Using the spin of an open shell in a 2-RDM bound: 5 electrons in 5 orbitals of the radical [CH2][SiH]=S with its H4–C–Si–S dihedral at 30°

The radical CH₃SSi (SMILES [CH2][SiH]=S), turned about its C–Si bond so that the dihedral H4–C–Si–S is 30° (from 180°). Bond lengths in Å: C–Si 1.81; Si–S 2.01. We keep 5 electrons in 5 atom-centred combinations of ROHF/cc-pVDZ orbitals of the doublet, and freeze the other 34. They are 1 = sp(C→Si), 2 = sp(Si→C), 3 = p(Si), 4 = p(S), 5 = p(C).

H = Σ h_pq E_pq + ½ Σ (pq|rs)(E_pq E_rs − δ_qr E_ps), where E_pq = a_p†a_q + b_p†b_q, and a and b annihilate up and down electrons. Our bounds are for this finite model, defined by these rounded integrals, with h_pq = h_qp, (pq|rs) = (qp|rs) = (rs|pq) and all others zero. Repulsion integrals under 2 were replaced by their mean field. All energies are in millihartree.
h11 = −1988, h22 = −1516, h33 = −1365, h44 = −1260, h55 = −1657, h12 = −409, h13 = −2, h14 = 1, h15 = −6, h24 = −2, h25 = −11, h34 = −67, h35 = −79, h45 = 4
(11|11) = 754, (11|22) = 403, (11|33) = 289, (11|44) = 180, (11|55) = 548, (22|22) = 461, (22|33) = 367, (22|44) = 227, (22|55) = 318, (33|33) = 384, (33|44) = 235, (33|55) = 249, (44|44) = 466, (44|55) = 158, (55|55) = 544
(12|12) = 20, (13|13) = 2, (15|15) = 60, (23|23) = 40, (24|24) = 2, (25|25) = 9, (34|34) = 5, (35|35) = 4
(11|12) = 30, (11|15) = 2, (11|34) = −8, (11|35) = 4, (11|45) = 6, (22|12) = 40, (22|34) = −6, (22|35) = 8, (22|45) = −2, (33|12) = 12, (33|23) = 2, (33|35) = −2, (33|45) = −3, (44|12) = −9, (44|15) = 2, (44|25) = 7, (44|34) = 4, (44|35) = −6, (44|45) = 4, (55|12) = 14, (55|15) = 2, (55|34) = −7, (55|45) = 6
(12|34) = −2, (12|35) = 6, (13|15) = 3, (13|23) = 3, (13|25) = 3, (15|23) = 14, (15|24) = −3, (15|25) = 9, (23|24) = −6, (23|25) = 11, (24|25) = −2, (34|35) = −2

How cheaply can we narrow the window on the energy E of the lowest doublet, and how much comes from its spin alone? The variational 2-RDM (two-electron reduced density matrix) lower bound, or bootstrap, is a semidefinite program. Its unknowns are the one- and two-body moments (expectation values), and it minimizes ⟨H⟩ under conditions that the true state meets. The moments that it finds, the minimizer, need not be those of any state. They can be taken real, and averaged over spin rotations. For an open shell, averaging over rotations makes the program smaller but the bound weaker. We start with the sum rules ⟨N⟩ = 5, ⟨E_pq N⟩ = 5⟨E_pq⟩ and ⟨S²⟩ = ¾, and with ⟨O†O⟩ ≥ 0 for every O that removes two electrons (the P condition), adds two (Q) or moves one (G). Our plan from the start is to take the state with Sz = S in place of the average over rotations. In the first step we compare that with some cheap conditions, and then we set a target for the gap. At each later step we try further conditions, going on to larger ones, up to a limit, if none gains much. We shortlist them by their results, and from that list keep the cheapest that meets the target, or else the cheapest that gains at least three quarters as much as the best.

For orbital 1, say, α1 = a1†a1, β1 = b1†b1, α1′ = 1 − α1, n1 = E11, q1 = n1 − 1, S1 is its spin, and s1 projects on single occupation. A configuration lists the number of electrons in each orbital. The upper bound comes from a trial state, here the lowest doublet eigenvector, at −5682.156. Its main configurations, with their weights rounded down, are 11111 24.5%, 11021 21.5%, 20111 16.8%, 20021 14.4%, 02111 5.0%, 02021 4.6%. Numbers are computed in floating point unless they are called proved. Proved bounds are rounded outwards. Unproved energies and gains can be off by 1 in their last digit, as we round them so that they add up. Working uses the printed numbers, an expectation value given without working uses the unrounded moments, and a 0 may be a small number rounded.

Step 1. P, Q and G give −5686.871, which leaves a gap of 4.715. We show a few of the moments, rounded, in units of 10⁻⁴. We mostly pick ones that differ a lot from the trial state's, or that a test below depends on.
moment | meaning | trial state | minimizer
q2q5 | excess electrons in sp(Si→C) times excess electrons in p(C) | 405 | 527
S1·S3 | spin correlation of sp(C→Si) and p(Si) | −96 | −171
S1·S5 | spin correlation of sp(C→Si) and p(C) | 193 | 365
S2·S3 | spin correlation of sp(Si→C) and p(Si) | 91 | 177
S2·S5 | spin correlation of sp(Si→C) and p(C) | −204 | −377
E53 | an electron from p(Si) to p(C) | 3466 | 3597
E32² | a pair from sp(Si→C) to p(Si) | −53 | −220
Against the trial state, the minimizer changes the terms of H that move no electrons by −5.94. Among the others, it saves most on moving an electron from p(Si) to p(C) (−2.43).

To find the numbered tests, we scan thousands of simple inequalities and equations at the minimizer, and pick a few that it breaks, favouring short ones with a large estimated gain.

Erdahl's T2 condition is ⟨O†O + OO†⟩ ≥ 0 for any sum O of products of a creator followed by two annihilators. The three-body terms cancel.
(1) This tests the spins and occupations of sp(C→Si), sp(Si→C) and p(C) with the T2 operators u = a5†a1a2, v = b5†b1a2 and w = b1†a1b3, writing (u,v) for ⟨u†v + vu†⟩.
(u,u) = ⟨α1α2α5′ + α1′α2′α5⟩ = ⟨α5 + α1α2 − α1α5 − α2α5⟩ = 4597 + 1 − 2942 − 1651 = 5
(v,v) = ⟨β1α2β5′ + β1′α2′β5⟩ = ⟨β5 + β1α2 − β1β5 − α2β5⟩ = 4597 + 2642 − 2942 − 1903 = 2394
(w,w) = ⟨α1β1′β3 + α1′β1β3′⟩ = ⟨β1 − α1β1 + α1β3 − β1β3⟩ = 6307 − 3663 + 2178 − 2064 = 2758
(u,v) = ⟨a1†b5†b1a5⟩ = −243
(u,w) = ⟨a5†b3†b1a2⟩ = 114
(v,w) = 0
For O = 20u + 2v − w, (O,O) = 400(5) + 4(2394) + 2758 + 80(−243) − 40(114) − 4(0) = −9666, which is impossible. The trial state gives 5025.

T1 is like T2, but for products of three annihilators. Braces limit O to some orbitals. Three sets in braces give the orbitals for each of O's three factors. Doublet or quartet limits O to that spin.
A condition's cost is its number of Lagrange multipliers: one for an equation or inequality, and r(r + 1)/2 for each spin block with r rows, which makes 1000 for P, Q and G. Its least eigenvalue is that of its matrix at the current minimizer, in the moments' units, with a row for each distinct product of operators. Its gain is the rise in the bound when we add it and solve again.
Instead of averaging over rotations, we can take the member |ψ⟩ of the multiplet with Sz = S. Its up and down moments are then separate unknowns, the sum rules say that N↑ − 3, N↓ − 2 and S₊ = Σ a_p†b_p annihilate it, and each block has one change in Sz instead of one spin.
To search for good orbitals for a type of condition, we estimate the gains of many choices, solve with up to three of the most promising, and list the best. Other candidates may just take the orbitals of a numbered test. In all we solve with 13 conditions, and list 7.
condition | cost | least eigenvalue | gain
T2 on {1,5}†{1}{2,3} | 46 | −30 | 0.638
quartet T1 | 55 | −22 | 0.430
(1) for every choice of orbitals | 120 | – | 0.465
T1 on {1,2,3,5} | 220 | −43 | 1.961
T1 on {1,3,4}{1,3,4}{2,3,4,5} | 379 | −69 | 2.231
doublet T1 on {3,5}{1,2,3,4}{1,2,4,5} | 528 | −77 | 2.725
P, Q and G for Sz = S | 2795 | – | 3.201
Taking Sz = S gains most in this table, but we put a low cap on the others' cost. Adding all of T1 instead would gain 3.748 at a cost of 875. As planned, we take Sz = S from now on, and the gap falls to 1.514. We set a target of 0.3.

Step 2.
moment | meaning | trial state | minimizer
s1 | sp(C→Si) singly occupied | 5212 | 5268
α4 − β4 | spin density of p(S) | 1703 | 1808
α5 − β5 | spin density of p(C) | 8662 | 8606
S2·S3 | spin correlation of sp(Si→C) and p(Si) | 91 | 135
E53 | an electron from p(Si) to p(C) | 3466 | 3493

The negative eigenvalues of the whole T1 matrix, over spin orbitals, add up to −356 in those units, with most weight on products of the orbitals 125 (8%), 123 (7%), 134 (7%) and 255 (6%). Those of T2 add up to −1664, led by 2†12 (3%), 1†12 (3%), 5†12 (3%) and 3†12 (3%).

(2) This tests the amplitude for moving two electrons from sp(C→Si) and p(Si) to sp(Si→C) and p(C) with the T1 operators u = a1b1a2, v = a2a5b5 and w = a1a3b5.
(u,u) = ⟨α1β1α2 + α1′β1′α2′⟩ = ⟨1 − α1 − β1 − α2 + α1β1 + α1α2 + β1α2⟩ = 0
(v,v) = ⟨α2α5β5 + α2′α5′β5′⟩ = ⟨1 − α2 − α5 − β5 + α2α5 + α2β5 + α5β5⟩ = 726
(w,w) = ⟨α1α3β5 + α1′α3′β5′⟩ = ⟨1 − α1 − α3 − β5 + α1α3 + α1β5 + α3β5⟩ = 2555
(u,v) = ⟨a5†b5†b1a1⟩ = −11
(u,w) = ⟨−a3†b5†b1a2⟩ = −3
(v,w) = ⟨a2†a5†a3a1⟩ = 1360
For O = 3u + 2v − w, (O,O) = 9(0) + 4(726) + 2555 + 12(−11) − 6(−3) − 4(1360) = −95, which is impossible. The trial state gives 64. Mixing in 95/159 ≈ 60% of the trial state would repair it, so alone it can close at most that much of the gap.

(3) In a doublet, the spins of sp(Si→C) and p(S) are correlated equally along every axis, since 3 S2z S4z − S2·S4 has spin 2, which can't couple ½ to ½.
⟨3 S2z S4z − S2·S4⟩ = ⟨½ α2α4 − ½ β2α4 − ½ α2β4 + a2†b4†b2a4 + ½ β2β4⟩ = ½(2825) − ½(3114) − ½(2293) + 55 + ½(2345) = −63.5, which is impossible.

We can ask that a few orbitals have a positive reduced density matrix, with only the electron numbers and spins that the other orbitals can complete. Its higher moments are new unknowns, shared with any other condition on those orbitals. Spin-resolved P, Q and G count only the part of O|ψ⟩ whose spin equals its Sz = M ≥ 0. With O′ = [S₊, O] and O″ = [S₊, O′], its squared norm is ⟨O†O⟩ − ⟨O′†O′⟩/(2M + 2) + ⟨O″†O″⟩/(2(2M + 2)(2M + 3)). The quadrupole sum rules say that all two-body operators of spin 2 have zero expectation in a doublet.
We solve with 13 conditions, and list 10.
condition | cost | least eigenvalue | gain
(2) alone | 1 | – | 0.051
(2) with any coefficients | 6 | −7.5 | 0.064
quadrupole sum rules | 55 | – | 0.162
T1 on {1,2,5} | 92 | −7.0 | 0.140
density matrix of {1,2,5} | 205 | – | 0.472
T2 on {3,4,5}†{1,2}{1,2} | 252 | −16 | 0.373
spin-resolved Q | 380 | −17 | 0.088
spin-resolved P | 380 | −14 | 0.062
density matrices of {1,2,3}, {1,2,4} and {1,2,5} | 615 | – | 0.715
spin-resolved G | 1600 | −17 | 0.176
We keep the density matrices of {1,2,3}, {1,2,4} and {1,2,5}, and the gap falls to 0.799.

Step 3.
moment | meaning | trial state | minimizer
α1 − β1 | spin density of sp(C→Si) | 263 | 314
α4 − β4 | spin density of p(S) | 1703 | 1761
S1·S5 | spin correlation of sp(C→Si) and p(C) | 193 | 239
S2·S5 | spin correlation of sp(Si→C) and p(C) | −204 | −257
E53 | an electron from p(Si) to p(C) | 3466 | 3500

The negative eigenvalues of T1 add up to −265, led by 134 (9%), 255 (7%), 133 (7%) and 234 (6%). Those of T2 add up to −1300, led by 5†34 (3%), 4†35 (3%), 4†13 (3%) and 3†24 (3%).

(4) In a doublet, the spins of p(S) and p(C) are correlated equally along every axis, since S4·S5 − 3 S4z S5z has spin 2, which can't couple ½ to ½.
⟨S4·S5 − 3 S4z S5z⟩ = ⟨−½ α4α5 + ½ β4α5 + ½ α4β5 − a4†b5†b4a5 − ½ β4β5⟩ = −½(7002) + ½(5740) + ½(287) − (−486) − ½(7) = −5, which is impossible.

We solve with 11 conditions, and list 8.
condition | cost | least eigenvalue | gain
quadrupole sum rules | 55 | – | 0.077
T1 on {3,4,5} | 92 | −8.6 | 0.087
T2 on {1,2}†{3,5}{3,5} | 116 | −10 | 0.111
density matrix of {2,3,5} | 205 | – | 0.317
spin-resolved Q | 380 | −7.2 | 0.025
spin-resolved P | 380 | −2.5 | 0.016
density matrices of {1,3,5}, {2,3,5} and {3,4,5} | 615 | – | 0.388
spin-resolved G | 1600 | −8.5 | 0.142
We keep the density matrix of {2,3,5}, and the gap falls to 0.482.

Step 4.
moment | meaning | trial state | minimizer
s4 | p(S) singly occupied | 5134 | 5149
α4 − β4 | spin density of p(S) | 1703 | 1740
α5 − β5 | spin density of p(C) | 8662 | 8635
S2·S5 | spin correlation of sp(Si→C) and p(C) | −204 | −223
E53 | an electron from p(Si) to p(C) | 3466 | 3485
Against the trial state, the minimizer changes the terms of H that move no electrons by −0.61. Among the others, it saves most on moving an electron from p(Si) to p(C) (−0.35).

The negative eigenvalues of T1 add up to −196, led by 134 (11%), 234 (8%), 245 (7%) and 345 (6%). Those of T2 add up to −891, led by 4†13 (4%), 3†24 (4%), 2†34 (3%) and 3†23 (3%).

(5) This tests the amplitude for moving an electron from p(Si) to p(S) with the T1 operators u = b3a4b4 and v = a3b3b4.
(u,u) = ⟨β3α4β4 + β3′α4′β4′⟩ = ⟨1 − β3 − α4 − β4 + β3α4 + β3β4 + α4β4⟩ = 7
(v,v) = ⟨α3β3β4 + α3′β3′β4′⟩ = ⟨1 − α3 − β3 − β4 + α3β3 + α3β4 + β3β4⟩ = 140
(u,v) = ⟨a4†a3 − a4†a3β3 − a4†a3β4⟩ = 34
For O = 4u − v, (O,O) = 16(7) + 140 − 8(34) = −20, which is impossible. The trial state gives 12.2. So alone it can close at most 20/32.2 ≈ 62% of the gap.

(6) In a doublet, the spins of sp(C→Si) and p(S) are correlated equally along every axis, since 3 S1z S4z − S1·S4 has spin 2, which can't couple ½ to ½.
⟨3 S1z S4z − S1·S4⟩ = ⟨½ α1α4 − ½ β1α4 − ½ α1β4 + a1†b4†b1a4 + ½ β1β4⟩ = ½(5205) − ½(4975) − ½(4049) + (−62) + ½(3918) = −12.5, which is impossible.

T2′ extends T2 by letting each of its two squares add its own single annihilators, on any of the same orbitals, to O.
We solve with 17 conditions, and list 12. From a long list like this one we also drop some at random, but never the best of all.
condition | cost | least eigenvalue | gain
(5) alone | 1 | – | 0.005
quadrupole sum rules | 55 | – | 0.049
T1 on {2,3,4} | 92 | −1.5 | 0.009
T2 on {1,2}†{4}{3,4,5} | 230 | −14 | 0.105
spin-resolved P | 380 | −2.8 | 0.005
spin-resolved Q | 380 | −2.7 | 0.005
density matrices of {1,3,4}, {2,3,4} and {3,4,5} | 615 | – | 0.123
density matrices of {1,3,5}, {2,3,5} and {3,4,5} | 615 | – | 0.071
T1 on {1,2,3,4} | 620 | −12 | 0.079
density matrices of {1,3,4}, {1,3,5}, {2,3,4} and {3,4,5} | 820 | – | 0.138
T2′ on {1,2}†{3,4}{4,5} | 972 | −16 | 0.134
spin-resolved G | 1600 | −4.6 | 0.052
We keep T2 on {1,2}†{4}{3,4,5}, and the gap falls to 0.377.

Step 5.
moment | meaning | trial state | minimizer
α4 − β4 | spin density of p(S) | 1703 | 1732
α5 − β5 | spin density of p(C) | 8662 | 8641
S2·S5 | spin correlation of sp(Si→C) and p(C) | −204 | −216
S3·S5 | spin correlation of p(Si) and p(C) | −908 | −926
E53 | an electron from p(Si) to p(C) | 3466 | 3481

The negative eigenvalues of T1 add up to −113, led by 125 (7%), 345 (7%), 234 (6%) and 123 (6%). Those of T2 add up to −471, led by 2†34 (3%), 5†34 (3%), 2†12 (3%) and 4†12 (3%).

(7) In a doublet, the spins of sp(Si→C) and p(C) are correlated equally along every axis, since 3 S2z S5z − S2·S5 has spin 2, which can't couple ½ to ½.
⟨3 S2z S5z − S2·S5⟩ = ⟨½ α2α5 − ½ β2α5 − ½ α2β5 + a2†b5†b2a5 + ½ β2β5⟩ = ½(3232) − ½(3516) − ½(137) + 141 + ½(124) = −7.5, which is impossible.

We solve with 11 conditions, and list 8.
condition | cost | least eigenvalue | gain
quadrupole sum rules | 55 | – | 0.042
T1 on {2,3,4} | 92 | −1.6 | 0.008
density matrix of {1,3,4} | 205 | – | 0.043
spin-resolved P | 380 | −1.7 | 0.004
spin-resolved Q | 380 | −1.3 | 0.004
T2 on {1,2}†{3,4,5}{3,4,5} | 642 | −4.8 | 0.052
density matrices of {1,3,4}, {1,3,5}, {2,3,4} and {3,4,5} | 820 | – | 0.099
spin-resolved G | 1600 | −4.6 | 0.023
We keep the density matrices of {1,3,4}, {1,3,5}, {2,3,4} and {3,4,5}, and the gap falls to 0.278.

That meets the target. All three spin-resolved conditions and the quadrupole sum rules, in place of our additions, would leave 1.121. Leaving out each addition in turn would lose 0.449, 0.007, 0.066 and 0.099. So the density matrix of {2,3,5}, the costliest that the target can spare, could now be dropped, which would save 205 and leave a gap of 0.285. For comparison, P, Q and G for Sz = S would leave 0.131 with all of T1 at a cost of 2660, or 0.006 with all of T2′ at a cost of 36960.

For the conditions that we kept, the Lagrange multipliers write H as a constant plus terms with nonnegative expectation values (a sum-of-squares certificate, too long to print). Rounding them and the trial state, checking in exact arithmetic and rounding the result outwards proves −5682.434 ≤ E ≤ −5682.155.
Evaluating the certificate in the trial state shows where the remaining gap is, rounded so as to add up: 0.007 in P, 0.021 in Q, 0.087 in G, 0.069 in the density matrices of {1,2,3}, {1,2,4} and {1,2,5}, 0.005 in the density matrix of {2,3,5}, 0.062 in T2 on {1,2}†{4}{3,4,5} and 0.027 in the density matrices of {1,3,4}, {1,3,5}, {2,3,4} and {3,4,5}.